Bounding an observable with 2-RDM conditions: the valence electrons of arsine with its As–H2, As–H3 and As–H4 bonds stretched to 2.00 Å

Arsine (AsH₃, SMILES [AsH3]), with its As–H2, As–H3 and As–H4 bonds stretched from 1.50 to 2.00 Å. We keep 8 electrons in 7 localized RHF/def2-SVP orbitals, and freeze the other 28. Filled in the mean field: 1 = s(As), 2 = σ(As–H3), 3 = σ(As–H2), 4 = σ(As–H4). Empty: 5 = σ*(As–H2), 6 = σ*(As–H3), 7 = σ*(As–H4).

H = Σ h_pq E_pq + ½ Σ (pq|rs)(E_pq E_rs − δ_qr E_ps), where E_pq = a_p†a_q + b_p†b_q, and a and b annihilate up and down electrons. Our bounds are for this finite model, defined by these rounded integrals, with h_pq = h_qp, (pq|rs) = (qp|rs) = (rs|pq) and all others zero. Repulsion integrals under 10 were replaced by their mean field. All energies are in millihartree.
h11 = −2808, h22 = −2472, h33 = −2472, h44 = −2472, h55 = −2210, h66 = −2210, h77 = −2210, h12 = −137, h13 = −137, h14 = −137, h15 = −83, h16 = −83, h17 = −83, h23 = −35, h24 = −35, h25 = −26, h26 = −232, h27 = −26, h34 = −35, h35 = −232, h36 = −26, h37 = −26, h45 = −26, h46 = −26, h47 = −232, h56 = 12, h57 = 12, h67 = 12
(11|11) = 487, (11|22) = 291, (11|33) = 291, (11|44) = 291, (11|55) = 323, (11|66) = 323, (11|77) = 323, (22|22) = 465, (22|33) = 249, (22|44) = 249, (22|55) = 257, (22|66) = 426, (22|77) = 257, (33|33) = 464, (33|44) = 249, (33|55) = 426, (33|66) = 257, (33|77) = 257, (44|44) = 464, (44|55) = 257, (44|66) = 257, (44|77) = 426, (55|55) = 427, (55|66) = 266, (55|77) = 266, (66|66) = 427, (66|77) = 266, (77|77) = 427
(12|12) = 24, (13|13) = 24, (14|14) = 24, (15|15) = 44, (16|16) = 44, (17|17) = 44, (26|26) = 129, (35|35) = 129, (47|47) = 129, (56|56) = 11, (57|57) = 11, (67|67) = 11
(11|15) = −12, (11|16) = −12, (11|17) = −12, (11|26) = 81, (11|35) = 81, (11|47) = 81, (22|12) = 35, (22|16) = 48, (22|26) = −71, (22|35) = 43, (22|36) = 13, (22|46) = 13, (22|47) = 43, (33|13) = 35, (33|15) = 48, (33|25) = 13, (33|26) = 43, (33|35) = −71, (33|45) = 13, (33|47) = 43, (44|14) = 35, (44|17) = 48, (44|26) = 43, (44|27) = 13, (44|35) = 43, (44|37) = 13, (44|47) = −71, (55|13) = 18, (55|15) = 29, (55|26) = 49, (55|35) = −63, (55|47) = 49, (66|12) = 18, (66|16) = 29, (66|26) = −63, (66|35) = 49, (66|47) = 49, (77|14) = 18, (77|17) = 29, (77|26) = 49, (77|35) = 49, (77|47) = −63
(12|16) = 31, (13|15) = 31, (14|17) = 31, (26|35) = 19, (26|47) = 19, (35|47) = 19

We want two-sided bounds on A = E54, the one-electron density matrix element between σ(As–H4) and σ*(As–H2), in the lowest singlet. Which conditions matter for it? The variational 2-RDM (two-electron reduced density matrix) lower bound, or bootstrap, is a semidefinite program. Its unknowns are the one- and two-body moments (expectation values), and it minimizes ⟨H⟩ under conditions that the true state meets. The moments that it finds, the minimizer, need not be those of any state. They can be taken real, and averaged over spin rotations. We start with the sum rules ⟨N⟩ = 8, ⟨E_pq N⟩ = 8⟨E_pq⟩ and ⟨S²⟩ = 0, and with ⟨O†O⟩ ≥ 0 for every O that removes two electrons (the P condition), adds two (Q) or moves one (G). To bound A, we minimize ⟨A⟩ or ⟨−A⟩ instead, with the ceiling ⟨H⟩ ≤ −12316.57, which is just above the energy of the trial state. At each step we try further conditions, going on to larger ones, up to a limit, if none gains much. We shortlist them by their results, and from that list keep the cheapest that narrows the range at least half as much as the best. Tables also give the gain in the energy bound.

For orbital 1, say, α1 = a1†a1, β1 = b1†b1, α1′ = 1 − α1, n1 = E11, m1 = 2 − n1, S1 is its spin, and z1 and d1 project on zero and double occupation. A configuration lists the number of electrons in each orbital. We compare with a trial state, here the lowest singlet eigenvector, at −12316.572. Its main configurations, with their weights rounded down, are 2222000 87.9%, 2022020 3.5%, 2202200 3.5%, 2220002 3.5%, 2002220 0.15%, 2020022 0.15%. Numbers are computed in floating point unless they are called proved. Proved bounds are rounded outwards. Unproved energies and gains can be off by 1 in their last digit, as we round them so that they add up. Working uses the printed numbers, an expectation value given without working uses the unrounded moments, and a 0 may be a small number rounded.

The trial state has ⟨A⟩ = −0.0025. Adding λA to H, made Hermitian, would change its energy by λ⟨A⟩ − ½χλ² to second order, with χ = 2.91 per hartree. So actual states with a small extra energy g can shift ⟨A⟩ by about √(2χg). P, Q and G bound the energy by −12321.264, which is g = 4.694 below the ceiling, and that suggests a range of ±0.1653. Diagonalizing H + λA for all λ shows that actual singlet states within that g shift it by −0.1642 and +0.1648 at most.

Step 1. The range is −0.1736 to 0.1666, a width of 0.3402. We always look at the end that is further from the trial state's value. Here that is the lower end, the minimizer of ⟨A⟩. We show a few of the moments, rounded, in units of 10⁻⁴. We mostly pick ones that differ a lot from the trial state's, or that A or a test below depends on.
moment | meaning | trial state | minimizer
m3 | holes in σ(As–H2) | 800 | 853
n5n6 | electrons in σ*(As–H2) times electrons in σ*(As–H3) | 83 | 1308
n6n7 | electrons in σ*(As–H3) times electrons in σ*(As–H4) | 83 | 1256
E53 | an electron from σ(As–H2) to σ*(As–H2) | 3 | 117
E54 | an electron from σ(As–H4) to σ*(As–H2) | −25 | −1736
E74 | an electron from σ(As–H4) to σ*(As–H4) | 3 | −13
E43E53 | electrons from σ(As–H2) to σ(As–H4) and from σ(As–H2) to σ*(As–H2) | −11 | −368
Against the trial state, the minimizer changes the terms of H that move no electrons by +14.60. Among the others, it saves most on moving an electron from σ(As–H2) to σ*(As–H2) (−1.80), then an electron from σ(As–H4) to σ*(As–H4) (−1.69), then a pair from s(As) to σ*(As–H4) (−1.35).
With K = n5 + n6 + n7 electrons excited, ⟨K(K − 1)⟩/⟨K⟩ would be 1 for double excitations alone. It is 1.18 in the trial state and 3.40 in the minimizer, whose excitations come in larger bunches.

In the first two steps we search separately for broken equations ⟨[H, E_pq]⟩ = 0, and may reserve a numbered test for one of them, even if other kinds of test promise more. To find the other numbered tests, we scan thousands of simple inequalities at the minimizer, and pick a few that it breaks, favouring short ones with a large estimated gain.

(1) An eigenstate's energy doesn't change to first order when σ(As–H4) is rotated into σ*(As–H2), so ⟨[H, E54]⟩ = 0. We write out the commutator's largest terms, with the moments as plain numbers, and add the others last.
⟨[H, E54]⟩ = ⟨340 E54 + 120 E54E74 + 129 E43E53 + 102 E51 − 118 E74E75 − 106 E53E54 − 177 E54m3 + …⟩ = 340(−0.1736) + 120(0.0471) + 129(−0.0368) + 102(0.043) − 118(0.0358) − 106(−0.0358) − 177(0.0135) + 5.8 ≈ −50.75, which is impossible.

Erdahl's T2 condition is ⟨O†O + OO†⟩ ≥ 0 for any sum O of products of a creator followed by two annihilators. The three-body terms cancel.
(2) This tests the amplitude for moving a pair from σ(As–H2) to σ*(As–H2) with the T2 operators u = E65a5 and v = E63a3, writing (u,v) for ⟨u†v + vu†⟩.
(u,u) = ⟨½ n6 + d5 − ½ n5n6⟩ = ½(937) + 433 − ½(1308) = 247.5
(v,v) = ⟨1 − m3 − ½ n6 + z3 + ½ m3n6⟩ = 10000 − 853 − ½(937) + 397 + ½(1170) = 9660.5
(u,v) = ⟨½ E53²⟩ = ½(−3788) = −1894
For O = 5u + v, (O,O) = 25(247.5) + 9660.5 + 10(−1894) = −3092, which is impossible. The trial state gives 9775.

T1 is like T2, but for products of three annihilators. Braces limit O to some orbitals. Three sets in braces give the orbitals for each of O's three factors. Doublet or quartet limits O to that spin. We can ask that a few orbitals have a positive reduced density matrix, with only the electron numbers and spins that the other orbitals can complete. Its higher moments are new unknowns, shared with any other condition on those orbitals. A triangle inequality says that the probabilities of an occupation pattern on three spin orbitals and of its opposite have a nonnegative sum. The Brillouin conditions are ⟨[H, E_pq]⟩ = 0, which holds in any eigenstate.
A condition's cost is its number of Lagrange multipliers: one for an equation or inequality, and r(r + 1)/2 for each spin block with r rows, which makes 3724 for P, Q and G.
To search for good orbitals for a type of condition, we estimate the gains of many choices for the end that we look at, solve with up to three of the most promising, and list the best for that end. Other candidates may just take the orbitals of a numbered test. In all we solve with 14 conditions, and list 9.
condition | cost | energy gain | least ⟨A⟩ | greatest ⟨A⟩ | width
(1) alone | 1 | 0.000 | −0.0919 | 0.0864 | 0.1783
Brillouin conditions | 21 | 0.000 | −0.0739 | 0.0673 | 0.1412
density matrix of {3,5,6} | 105 | 0.459 | −0.1668 | 0.1591 | 0.3259
density matrix of {2,5,6} | 105 | 0.458 | −0.1663 | 0.1584 | 0.3247
(2) for every choice of orbitals | 210 | 0.138 | −0.1721 | 0.1653 | 0.3374
T1 on {1,2,3,6} | 220 | 0.465 | −0.1655 | 0.1579 | 0.3234
doublet T1 on {2,6}{2,6}{1,2,3,4,5,7} | 253 | 0.566 | −0.1636 | 0.1567 | 0.3203
density matrices of {2,3,5}, {2,5,6} and {3,5,6} | 315 | 0.518 | −0.1655 | 0.1574 | 0.3229
all triangle inequalities | 728 | 0.000 | −0.1736 | 0.1666 | 0.3402
The Brillouin conditions close 0% of the energy gap, but 58% of the range. We keep (1) alone.

Step 2. We look at the lower end, the minimizer of ⟨A⟩.
moment | meaning | trial state | minimizer
m2n7 | holes in σ(As–H3) times electrons in σ*(As–H4) | 81 | 1138
n5n6 | electrons in σ*(As–H2) times electrons in σ*(As–H3) | 83 | 1322
E53 | an electron from σ(As–H2) to σ*(As–H2) | 3 | 229
E54 | an electron from σ(As–H4) to σ*(As–H2) | −25 | −919
E63E46 | electrons from σ(As–H2) to σ*(As–H3) and from σ*(As–H3) to σ(As–H4) | −2 | −196
⟨K(K − 1)⟩/⟨K⟩ is 3.28, against 1.18 in the trial state.

(3) This tests the amplitude for moving a pair from σ(As–H4) to σ*(As–H4) with the T1 operators u = a2a7b7, v = a2a5b7 and w = a2a4b4.
(u,u) = ⟨α2α7β7 + α2′α7′β7′⟩ = ⟨½ m2 + d7 − ½ m2n7⟩ = 322
(v,v) = ⟨α2α5β7 + α2′α5′β7′⟩ = ⟨½ m2 − ¼ m2n5 − ¼ m2n7 + ¼ n5n7 + ⅓ S2·S5 − ⅓ S2·S7 − ⅓ S5·S7⟩ = 101
(w,w) = ⟨α2α4β4 + α2′α4′β4′⟩ = ⟨1 − ½ m2 − m4 + z4 + ½ m2m4⟩ = 9569
(u,v) = ⟨−a7†a5α2′ + a7†a5β7⟩ = ⟨½ E75n7 − ⅙ E75m2 − ⅙ E72E25⟩ = 10
(u,w) = ⟨a7†b7†b4a4⟩ = ⟨½ E74²⟩ = −1919
(v,w) = ⟨a5†b7†b4a4⟩ = ⟨½ E54E74⟩ = 460
For O = 4u − 2v + w, (O,O) = 16(322) + 4(101) + 9569 − 16(10) + 8(−1919) − 4(460) = −2227, which is impossible. The trial state gives 7743.

(4) This tests the amplitude for moving an electron from σ(As–H2) to σ(As–H4) with the T2 operators u = b6†a3a6, v = b6†a4a6 and w = b3†a3a6.
(u,u) = ⟨α3α6β6′ + α3′α6′β6⟩ = ⟨½ n6 − d6 + ⅔ S3·S6⟩ = ½(950) − 448 + ⅔(−30) = 7
(v,v) = ⟨α4α6β6′ + α4′α6′β6⟩ = ⟨½ n6 − d6 + ⅔ S4·S6⟩ = ½(950) − 448 + ⅔(−6) = 23
(w,w) = ⟨α3β3′α6 + α3′β3α6′⟩ = ⟨½ m3 − z3 + ⅔ S3·S6⟩ = ½(880) − 391 + ⅔(−30) = 29
(u,v) = ⟨a4†a3α6 − a4†a3β6⟩ = ⟨−⅙ E43n6 − ⅓ E63E46⟩ = −⅙(148) − ⅓(−196) ≈ 41
(u,w) = ⟨b6†b3α3′ − b6†b3α6⟩ = ⟨−½ E63n6 + ½ E63m3⟩ = −½(24) + ½(−18) = −21
(v,w) = ⟨−a3†b6†b3a4⟩ = ⟨⅙ E64m3 − ⅓ E63E34⟩ = ⅙(5) − ⅓(−50) = 17.5
For O = 2u − 2v + w, (O,O) = 4(7) + 4(23) + 29 − 8(41) + 4(−21) − 4(17.5) = −333, which is impossible. The trial state gives 82.

T2′ extends T2 by letting each of its two squares add its own single annihilators, on any of the same orbitals, to O.
We solve with 16 conditions, and list 10.
condition | cost | energy gain | least ⟨A⟩ | greatest ⟨A⟩ | width
(4) with any coefficients | 6 | 0.001 | −0.0916 | 0.0864 | 0.1780
Brillouin conditions | 21 | 0.000 | −0.0739 | 0.0673 | 0.1412
T2 on {3,6} | 39 | 0.000 | −0.0919 | 0.0864 | 0.1783
density matrix of {3,4,6} | 105 | 0.017 | −0.0914 | 0.0863 | 0.1777
T1 on {2,4,5,7} | 220 | 0.127 | −0.0906 | 0.0853 | 0.1759
density matrices of {1,4,7}, {2,5,6} and {2,6,7} | 315 | 1.255 | −0.0809 | 0.0734 | 0.1543
T1 on {3,5}{3,5,7}{1,4,5,7} | 328 | 0.362 | −0.0859 | 0.0830 | 0.1689
T2′ on {2,6,7} | 606 | 0.323 | −0.0893 | 0.0834 | 0.1727
all triangle inequalities | 728 | 0.000 | −0.0919 | 0.0864 | 0.1783
density matrix of {2,4,5,7} | 902 | 0.862 | −0.0840 | 0.0787 | 0.1627
We keep the Brillouin conditions.

Step 3. We look at the lower end, the minimizer of ⟨A⟩.
moment | meaning | trial state | minimizer
m2m4 | holes in σ(As–H3) times holes in σ(As–H4) | 76 | 1045
n5n6 | electrons in σ*(As–H2) times electrons in σ*(As–H3) | 83 | 1259
E53 | an electron from σ(As–H2) to σ*(As–H2) | 3 | 38
E54 | an electron from σ(As–H4) to σ*(As–H2) | −25 | −739
E63E46 | electrons from σ(As–H2) to σ*(As–H3) and from σ*(As–H3) to σ(As–H4) | −2 | −196
⟨K(K − 1)⟩/⟨K⟩ is 3.12, against 1.18 in the trial state.

(5) This tests the amplitude for moving an electron from σ(As–H2) to σ(As–H4) with the T2 operators u = b6†a3a6 and v = b6†a4a6.
(u,u) = ⟨α3α6β6′ + α3′α6′β6⟩ = ⟨½ n6 − d6 + ⅔ S3·S6⟩ = ½(960) − 451 + ⅔(−20) ≈ 15.7
(v,v) = ⟨α4α6β6′ + α4′α6′β6⟩ = ⟨½ n6 − d6 + ⅔ S4·S6⟩ = ½(960) − 451 + ⅔(−20) ≈ 15.7
(u,v) = ⟨a4†a3α6 − a4†a3β6⟩ = ⟨−⅙ E43n6 − ⅓ E63E46⟩ = −⅙(120) − ⅓(−196) ≈ 45
For O = u − v, (O,O) = 15.7 + 15.7 − 2(45) ≈ −59, which is impossible. The trial state gives 16.3.

(6) This tests the amplitude for moving an electron from σ(As–H2) to σ(As–H4) with the T2 operators u = E46a2, v = E36a2 and w = E45a2.
(u,u) = ⟨m2 − ½ m2m4 − ½ m2n6 + ½ m4n6 − 2 S4·S6⟩ = 98
(v,v) = ⟨m2 − ½ m2m3 − ½ m2n6 + ½ m3n6 − 2 S3·S6⟩ = 111
(w,w) = ⟨m2 − ½ m2m4 − ½ m2n5 + ½ m4n5 − 2 S4·S5⟩ = 245
(u,v) = ⟨½ E43m2 + E63E46⟩ = −180
(u,w) = ⟨−½ E65m2 + E64E45⟩ = −167
(v,w) = ⟨E63E45⟩ = 12
For O = 3u + 2v + w, (O,O) = 9(98) + 4(111) + 245 + 12(−180) + 6(−167) + 4(12) = −1543, which is impossible. The trial state gives 999.

The stability condition is ⟨[O†, [H, O]]⟩ ≥ 0 for every combination O of the E_pq, which keeps N and S and so can't lower the energy.
We solve with 17 conditions, and list 10.
condition | cost | energy gain | least ⟨A⟩ | greatest ⟨A⟩ | width
(6) alone | 1 | 0.000 | −0.0736 | 0.0673 | 0.1409
(5) with any coefficients | 3 | 0.000 | −0.0737 | 0.0673 | 0.1410
T2 on {3,4}†{2}{5,6} | 46 | 0.000 | −0.0735 | 0.0669 | 0.1404
T2 on {3,4,6} | 423 | 0.014 | −0.0735 | 0.0672 | 0.1407
T1 on {5,7}{1,3,4,5}{1,3,4,5} | 451 | 0.472 | −0.0651 | 0.0607 | 0.1258
all triangle inequalities | 728 | 0.000 | −0.0739 | 0.0673 | 0.1412
T1 on {1,3,4,5,7} | 875 | 1.210 | −0.0581 | 0.0536 | 0.1117
density matrix of {3,4,5,7} | 902 | 0.703 | −0.0609 | 0.0572 | 0.1181
stability condition | 1225 | 0.000 | −0.0739 | 0.0673 | 0.1412
T2 on {3,4,5,7}†{3,4,5}{3,5,7} | 1896 | 0.402 | −0.0662 | 0.0608 | 0.1270
We keep T1 on {5,7}{1,3,4,5}{1,3,4,5}.

Step 4. We look at the upper end, the minimizer of ⟨−A⟩.
moment | meaning | trial state | minimizer
m3n6 | holes in σ(As–H2) times electrons in σ*(As–H3) | 81 | 1141
n5n6 | electrons in σ*(As–H2) times electrons in σ*(As–H3) | 83 | 1234
E54 | an electron from σ(As–H4) to σ*(As–H2) | −25 | 607
E61² | a pair from s(As) to σ*(As–H3) | −632 | −1028
E71² | a pair from s(As) to σ*(As–H4) | −632 | −1002
⟨K(K − 1)⟩/⟨K⟩ is 2.89, against 1.18 in the trial state.

(7) This tests the amplitude for moving a pair from σ(As–H3) to σ*(As–H3) with the T2 operators u = E56a6, v = E52a2 and w = E51a1.
(u,u) = ⟨½ n5 + d6 − ½ n5n6⟩ = 339
(v,v) = ⟨1 − m2 − ½ n5 + z2 + ½ m2n5⟩ = 9587
(w,w) = ⟨1 − m1 − ½ n5 + z1 + ½ m1n5⟩ = 9518
(u,v) = ⟨½ E62²⟩ = −1966
(u,w) = ⟨½ E61²⟩ = −514
(v,w) = ⟨½ E21²⟩ = 90
For O = 19u + 4v + w, (O,O) = 361(339) + 16(9587) + 9518 + 152(−1966) + 38(−514) + 8(90) = −32355, which is impossible. The trial state gives 138557.

We solve with 13 conditions, and list 10.
condition | cost | energy gain | least ⟨A⟩ | greatest ⟨A⟩ | width
(7) with any coefficients | 6 | 0.033 | −0.0650 | 0.0605 | 0.1255
density matrix of {2,5,6,7} | 902 | 0.882 | −0.0582 | 0.0536 | 0.1118
stability condition | 1225 | 0.000 | −0.0651 | 0.0607 | 0.1258
density matrices of {2,4,5,6} and {2,5,6,7} | 1804 | 0.925 | −0.0575 | 0.0531 | 0.1106
T2 on {2,3,5,6} | 2380 | 0.444 | −0.0627 | 0.0580 | 0.1207
T2 on {1,2,5,6} | 2380 | 0.556 | −0.0605 | 0.0557 | 0.1162
T1 on {4,5,6,7}{2,3,4,6,7}{2,3,5,6,7} | 2556 | 0.677 | −0.0587 | 0.0543 | 0.1130
T2′ on {4,5,6}†{2,5,6}{2,3,4,6} | 2863 | 0.600 | −0.0605 | 0.0565 | 0.1170
all of T1 | 6958 | 2.543 | −0.0395 | 0.0344 | 0.0739
T2 on {1,2,3,4,5,6,7}†{2,3,5,6}{2,3,5,6} | 7231 | 0.964 | −0.0570 | 0.0527 | 0.1097
We keep all of T1.

Step 5. We look at the lower end, the minimizer of ⟨A⟩.
moment | meaning | trial state | minimizer
n5n6 | electrons in σ*(As–H2) times electrons in σ*(As–H3) | 83 | 522
n6n7 | electrons in σ*(As–H3) times electrons in σ*(As–H4) | 83 | 527
E41 | an electron from s(As) to σ(As–H4) | 119 | 163
E53 | an electron from σ(As–H2) to σ*(As–H2) | 3 | 15
E54 | an electron from σ(As–H4) to σ*(As–H2) | −25 | −395
⟨K(K − 1)⟩/⟨K⟩ is 1.94, against 1.18 in the trial state.

Three-positivity is ⟨O†O⟩ ≥ 0 for every O with terms of degree one and three, with the three-body moments as new unknowns.
We solve with 11 conditions, and list 6.
condition | cost | energy gain | least ⟨A⟩ | greatest ⟨A⟩ | width
three-positivity on {2,5,6} | 1094 | 0.106 | −0.0384 | 0.0334 | 0.0718
stability condition | 1225 | 0.000 | −0.0395 | 0.0344 | 0.0739
T1 on {1,2,3,4,5,6} | 2695 | 0.000 | −0.0395 | 0.0344 | 0.0739
T2′ on {1,3,4,5,7}†{1,5,7}{1,4,5,7} | 4120 | 0.140 | −0.0380 | 0.0334 | 0.0714
T2 on {3,5,6,7}†{2,3,4,7}{2,4,5,6,7} | 9346 | 0.348 | −0.0366 | 0.0323 | 0.0689
T2′ on {1,3,4,5,7} | 10455 | 0.272 | −0.0357 | 0.0309 | 0.0666
We keep T2 on {3,5,6,7}†{2,3,4,7}{2,4,5,6,7}.

Step 6. We look at the upper end, the minimizer of ⟨−A⟩.
moment | meaning | trial state | minimizer
m2n5 | holes in σ(As–H3) times electrons in σ*(As–H2) | 81 | 503
n5n6 | electrons in σ*(As–H2) times electrons in σ*(As–H3) | 83 | 521
E43 | an electron from σ(As–H2) to σ(As–H4) | 45 | 142
E53 | an electron from σ(As–H2) to σ*(As–H2) | 3 | −8
E54 | an electron from σ(As–H4) to σ*(As–H2) | −25 | 323
⟨K(K − 1)⟩/⟨K⟩ is 1.82, against 1.18 in the trial state.

We solve with 14 conditions, and list 8.
condition | cost | energy gain | least ⟨A⟩ | greatest ⟨A⟩ | width
T1 on {1,2,3,4,5} | 875 | 0.000 | −0.0366 | 0.0323 | 0.0689
density matrix of {1,2,5,6} | 902 | 0.167 | −0.0342 | 0.0296 | 0.0638
stability condition | 1225 | 0.000 | −0.0366 | 0.0323 | 0.0689
density matrices of {1,2,3,6} and {1,2,5,6} | 1804 | 0.180 | −0.0340 | 0.0293 | 0.0633
quartet T2 on {1,2,3,4,5,7}†{1,3,4,5}{2,3,4,5} | 1830 | 0.062 | −0.0359 | 0.0311 | 0.0670
three-positivity on {1,2,5,6} | 5732 | 0.136 | −0.0348 | 0.0301 | 0.0649
quartet T2 | 10878 | 0.346 | −0.0291 | 0.0244 | 0.0535
T2 on {1,2,3,4,5,7}†{1,5,7}{1,2,3,4,5,7} | 15831 | 0.188 | −0.0318 | 0.0274 | 0.0592
We keep quartet T2.

For comparison, we add whole conditions to P, Q and G in place of ours.
condition | cost | energy gap | width | width with the Brillouin conditions too
all of T1 | 6958 | 1.677 | 0.2029 | 0.0740
all of T2′ | 74781 | 0.058 | 0.0375 | 0.0120

For the conditions that we kept, the Lagrange multipliers write A and −A as constants plus terms with nonnegative expectation values (sum-of-squares certificates, too long to print). Rounding them and the trial state, checking in exact arithmetic and rounding the result outwards proves −0.0291 ≤ ⟨A⟩ ≤ 0.0245.